Bound states of a tree with four attractive vertices and two leads

The wires are BC of length 1; AD, CE, DF, JK of length 2; AB, DG, FH, FI, HJ, JL of length 3. Half-infinite leads start at F and L. A continuous ψ has the energy ∫ψ′² + Σαψ(vertex)², with α = −1/2 at C, D, G and I; α = 0 at E, F and K; α = 1 at B, H, J and L; α = 2 at A. Count the levels λ = −κ² below the continuum, and bound them.

Bounds on λ and κ are rounded outwards (lower ones down, upper ones up), and for the supersolution κ coth κℓ is rounded down and κ/sinh κℓ up. Percentages and factors come from the printed bounds, and are rounded up.

For given vertex values, named after the vertices, the least energy is approached with ψ linear on the wires and nearly constant on the leads:

17A²/6 + 7B²/3 + C² + 5D²/6 + E²/2 + 7F²/6 − G²/6 + 5H²/3 − I²/6 + 13J²/6 + K²/2 + 4L²/3 − 2AB/3 − AD − 2BC − CE − DF − 2DG/3 − 2FH/3 − 2FI/3 − 2HJ/3 − JK − 2JL/3
= (1/2)(E − C)² + (1/2)(C − 2B)² + (1/3)(B − A)² + (5/2)(A − D/5)² − (1/6)(G + 2D)² + (7/5)(D − 5F/14)² − (1/6)(I + 2F)² + (139/84)(F − 28H/139)² + (667/417)(H − 139J/667)² + (1/2)(K − J)² + (3196/2001)(J − 667L/3196)² + (4039/3196)L².

With two negative squares, there are exactly two negative levels.

Cutting every wire at its midpoint lowers all levels, and forcing ψ = 0 at a vertex's neighbours raises the lowest. Either way, each attractive vertex is left at the centre of a star, whose κ solves one equation.

vertex | cut star | pinned star
C | κ[tanh(κ/2) + tanh(κ)] = 1/2, κ ≤ 0.602 | unbound: Σ1/ℓ = 3/2 ≥ 1/2
D | κ[2 tanh(κ) + tanh(3κ/2)] = 1/2, κ ≤ 0.393 | unbound: Σ1/ℓ = 4/3 ≥ 1/2
G, I | κ[tanh(3κ/2)] = 1/2, κ ≤ 0.661 | κ[coth(3κ)] = 1/2, κ ≥ 0.429

So −0.437 ≤ λ₁ ≤ −0.184.

For given vertex values, the least energy plus κ²∫ψ² is a quadratic form. Its matrix Q has the diagonal α + κ×(leads) + Σκ coth κℓ and the off-diagonals −κ/sinh κℓ. At κ = 0.5, (κ coth κℓ, κ/sinh κℓ) is (1.081, 0.960) for ℓ = 1; (0.656, 0.426) for ℓ = 2; (0.552, 0.235) for ℓ = 3. Rounded down and applied to (2, 1, 2, 11, 2, 5, 50, 1, 23, 1, 1, 1), Q gives

A: 3.208×2 − 0.235×1 − 0.426×11 = 1.495
B: 2.633×1 − 0.235×2 − 0.960×2 = 0.243
C: 1.237×2 − 0.960×1 − 0.426×2 = 0.662
D: 1.364×11 − 0.426×(2 + 5) − 0.235×50 = 0.272
E: 0.656×2 − 0.426×2 = 0.46
F: 2.260×5 − 0.426×11 − 0.235×(1 + 23) = 0.974
G: 0.052×50 − 0.235×11 = 0.015
H: 2.104×1 − 0.235×(5 + 1) = 0.694
I: 0.052×23 − 0.235×5 = 0.021
J: 2.760×1 − 0.235×(1 + 1) − 0.426×1 = 1.864
K: 0.656×1 − 0.426×1 = 0.23
L: 2.052×1 − 0.235×1 = 1.817

Such a positive vector with no negative row (a supersolution) makes Q positive semidefinite, so λ₁ ≥ −0.25. In general Q has one negative pivot for each level below −κ². Take the pivots from A to L.

At κ = 0.496 they are 3.20, 2.61, 0.882, 1.30, 0.448, 2.11, 0.0036, 2.05, 0.00098, 2.70, 0.587, 2.02, and at 0.495 the negative one is I's −0.0084, so −0.24602 ≤ λ₁ ≤ −0.24502.
At κ = 0.466 they are 3.16, 2.58, 0.848, 1.24, 0.414, 2.00, −0.026, 2.03, 0.00058, 2.64, 0.566, 1.97, and at 0.465 the negative ones are G's −0.027 and I's −0.00040, so −0.21716 ≤ λ₂ ≤ −0.21622.

Against those upper bounds, κ² of the deepest cut stars overstates the binding energies by at most 79% and a factor of 2.1, and the supersolution, with κ set just above the numerical ground state's, overstates the first by at most 2.1%.